Ground-state bootstrap of a double well coupled to three harmonic modes

On the whole of ℝ⁴, with ħ = 1, H = ½(p_x² + p_y² + p_z² + p_w²) + V and
  V = 0.25(x² − 1)² + 3(y − x)² + 0.5(z − x²/2)² + (w − x/2)².
Bound the ground energy E₀ on both sides.

Bounds, including derived ones, are rounded outwards (lower ones down, upper ones up). Widths and growth factors come from the printed numbers, and keep two significant digits.

Expanded, V = 0.375x⁴ − 0.5x²z + 2.75x² − 6xy − xw + 3y² + 0.5z² + w² + 0.25. The ground state is invariant under (x, y, w) → (−x, −y, −w). The partial derivatives of V are
  V_x = 1.5x³ − xz + 5.5x − 6y − w
  V_y = −6x + 6y
  V_z = −0.5x² + z
  V_w = −x + 2w
Stationarity, ⟨[H, O]⟩ = 0, gives
  O = xp_x: ⟨p_x²⟩ = 1.5⟨x⁴⟩ − ⟨x²z⟩ + 5.5⟨x²⟩ − 6⟨xy⟩ − ⟨xw⟩
  O = yp_y: ⟨p_y²⟩ = −6⟨xy⟩ + 6⟨y²⟩
  O = zp_z: ⟨p_z²⟩ = −0.5⟨x²z⟩ + ⟨z²⟩
  O = wp_w: ⟨p_w²⟩ = −⟨xw⟩ + 2⟨w²⟩
  O = p_z: −0.5⟨x²⟩ + ⟨z⟩ = 0
  O = xp_y − yp_x: −1.5⟨x³y⟩ + ⟨xyz⟩ − 6⟨x²⟩ + 0.5⟨xy⟩ + 6⟨y²⟩ + ⟨yw⟩ = 0
So E₀ = ⟨ε⟩, with ε = 1.125x⁴ − 1.25x²z + 5.5x² − 12xy − 2xw + 6y² + z² + 2w² + 0.25.

Every state has ⟨O†O⟩ ≥ 0, and the ground state also has ⟨O†[H, O]⟩ ≥ 0, as O cannot lower its energy. For O = ∂_x + W, with a polynomial W, these are ⟨P⟩ ≥ 0 and ⟨N⟩ ≥ 0, where
  P = xV_x + W² − W_x, N = ½V_xx − 2WV_x + 0.5|∇W|², and likewise in the other variables.

From below:
  O = ∂_x + 2x − 1.6y − 0.4w: P₁ = 1.5x⁴ − x²z + 9.5x² − 12.4xy − 2.6xw + 2.56y² + 1.28yw + 0.16w² − 2
  O = ∂_y − 1.6x + 1.9y − 0.2w: P₂ = 2.56x² − 12.08xy + 0.64xw + 9.61y² − 0.76yw + 0.04w² − 1.9
  O = ∂_z + z − 0.5x²: P₃ = 0.25x⁴ − 1.5x²z + 2z² − 1
  O = ∂_w − 0.4x − 0.2y + 1.3w: P₄ = 0.16x² + 0.16xy − 2.04xw + 0.04y² − 0.52yw + 3.69w² − 1.3
  ε − 0.497P₁ − 0.489P₂ − 0.499P₃ − 0.507P₄ + 0.003V_z = 0.25475x⁴ − 0.0045x²z − 0.55596x² − 0.0112xy + 0.01352xw + 0.00811y² − 0.00088yw + 0.002z² + 0.03009w² + 0.003z + 3.3312
This equals 3.01 + Σ vᵀGv, where the positive pivots of G's Gaussian elimination show that it is a sum of squares:
  v = (z, x², 1), G = [0.002, −0.00225, 0.0015; −0.00225, 0.25475, −0.28098; 0.0015, −0.28098, 0.3212], pivots ≈ 0.0020, 0.25, 0.011
  v = (w, y, x), G = [0.03009, −0.00044, 0.00676; −0.00044, 0.00811, −0.0056; 0.00676, −0.0056, 0.006], pivots ≈ 0.030, 0.0081, 7.5×10⁻⁴
Hence E₀ ≥ 3.01.

Give weight 1 to x and weight 2 to y, z, w and each momentum. Both conditions, for all O up to a total weight, and stationarity, for products of two such O, form a semidefinite program in the moments. Its least and greatest ⟨H⟩ bound E₀, and its duals are checked exactly. The width between the bounds is relative to the zero-point energy, E₀ − min V ≈ 3.33.

constraints | free moments | lower | upper | width | seconds
⟨V⟩ with position moments only | 10 | 0 | none | — | 0.01
weight 2, without ⟨O†[H, O]⟩ ≥ 0 | 8 | 3.05 | none | — | 0.02
weight 2 (10 operators) | 8 | 3.05 | 3.52 | 0.14 | 0.03
weight 3 (18 operators) | 24 | 3.314 | 3.399 | 0.026 | 0.08
weight 4 (54 operators) | 66 | 3.326861 | 3.326911 | 1.5×10⁻⁵ | 0.9
weight 5 (90 operators) | 176 | 3.32687604 | 3.32687721 | 3.5×10⁻⁷ | 9

Trial states give E₀ ≤ 3.881 (Hartree product) and E₀ ≤ 3.32687664 (20 oscillator states a variable). The bootstrap's upper bound passes the first at weight 2.

With constraints left out at weight 4, each bound's distance from the opposite end of the best interval, [3.32687604, 3.32687664], grows by the factor in brackets:

restriction | lower | upper
no product of two momenta | 3.32618 (×45) | 3.3292 (×66)
⟨O†[H, O]⟩ ≥ 0 only to weight 3, stationarity kept | 3.315 (×760) | 3.394 (×1900)
⟨O†O⟩ only to weight 3 | 3.32661 (×17) | 3.3296 (×78)
no O of weight 4 acts on y | 3.32662 (×16) | 3.3286 (×49)
no O of weight 4 acts on z | 3.32668 (×13) | 3.3292 (×66)

The same constraints bound other means. The further columns are uncertified.

mean of | certified at weight 4 | a loose optimum at weight 2, without ⟨O†[H, O]⟩ ≥ 0 | Hartree product state
z | [0.27270, 0.27281] | 0.55 | 0.23
x² | [0.54540, 0.54562] | 1.11 | 0.46
y² | [0.58944, 0.58967] | 1.13 | 0.48
z² | [0.60268, 0.60273] | 0.81 | 0.55
w² | [0.43486, 0.43493] | 0.56 | 0.42
xy | [0.42535, 0.42558] | 0.97 | 0.28
z²w² | [0.27410, 0.27417] | not fixed | 0.23
yw | [0.17539, 0.17551] | 0.44 | 0.14
x⁴ | [0.74102, 0.74133] | 1.22 | 0.47

The covariance of x and y is in [0.42535, 0.42558], so they are correlated. The variance of z is at least 0.528, so the dipole sum rule makes its polarizability at least 4 × 0.528² ≥ 1.115. The harmonic approximation min V + ½Σω, with min V ≈ 0 and ω ≈ 0.68, 1.22, 1.56, 3.76, gives 3.61, which is provably too high.